Uncertainty principles compared for a linear-plus-cubic potential in four dimensions

A particle in four dimensions has H = −∇² + V with V = r³/2 + r/2 (ħ²/2m = 1). E₀ is its lowest energy with angular momentum ℓ = 1. Find which inequalities for the kinetic energy T bound E₀, and how well.

Bounds are rounded outwards (lower ones down, upper ones up). Gaps and percentages come from the rounded numbers as printed.

Writing ψ = rYf(r), with Y a spherical harmonic, makes f a radial function in 6 dimensions, with ∇²f = f″ + 5f′/r and weight r⁵.

The radial field r^q has divergence (q + 5)r^(q − 1), so Cauchy–Schwarz gives 4T⟨r^(2q)⟩ ≥ (q + 5)²⟨r^(q − 1)⟩². The power means ⟨r^k⟩^(1/k) grow with k.

Hardy, q = −1. T ≥ 4⟨1/r²⟩, so H ≥ U = r³/2 + r/2 + 4/r², and
  r²(U − 49/12) = r⁵/2 + r³/2 − 49r²/12 + 4 = (r − 4/3)²(r³/2 + 4r²/3 + 19r/6 + 29/24) + (169/216)(r − 20/13)² ≥ 0
gives E₀ ≥ 49/12 > 4.083.

Coulomb, q = 0. With s = 1/⟨1/r⟩, T ≥ 25/(4s²), while ⟨r³⟩ ≥ s³ and ⟨r⟩ ≥ s. So ⟨H⟩ ≥ F = s³/2 + s/2 + 25/(4s²), and
  s²(F − 31/6) = s⁵/2 + s³/2 − 31s²/6 + 25/4 = (s − 3/2)²(s³/2 + 3s²/2 + 31s/8 + 25/12) + (s − 5/4)² + s/32 ≥ 0
gives E₀ ≥ 31/6 > 5.166.

Intermediate, q = 1/2. With s = ⟨r⟩, ⟨1/√r⟩² ≥ 1/s and T ≥ 121/(16s²), while ⟨r³⟩ ≥ s³ and ⟨r⟩ = s. So ⟨H⟩ ≥ F = s³/2 + s/2 + 121/(16s²), and
  s²(F − 57/10) = s⁵/2 + s³/2 − 57s²/10 + 121/16 = s(s − 3/2)²(s²/2 + 3s/2 + 31/8) + (51/20)(s − 465/272)² + 1913/17408 ≥ 0
gives E₀ ≥ 57/10 = 5.7.

Heisenberg, q = 1. With s = √⟨r²⟩, T ≥ 9/s². But ⟨r⟩ ≤ s points the wrong way for r/2, so the minimum of s³/2 + s/2 + 9/s², about 6.364, is not shown to be a bound.

Upper bound. The mean energy of any trial state is at least E₀. The state f = e^(−a²r²/2) has ⟨rⁿ⁺²⟩/⟨rⁿ⟩ = (n + 6)/(2a²) and ⟨r⟩ = 15√π/(16a), and kinetic energy 3a². So ⟨H⟩ = 3a² + 105√π/(64a³) + 15√π/(32a), which has a minimum near a = 1.10, and a = 9/8 gives E₀ ≤ 243/64 + 280√π/243 + 5√π/12 < 6.578.

So 5.700 ≤ E₀ ≤ 6.578, a gap of 13% of the height above the bottom of the well. Numerically (uncertified) E₀ ≈ 6.5620. On the same scale the lower bounds 4.083, 5.166 and 5.700 miss it by 38%, 21% and 13%, and the upper by 0.24%.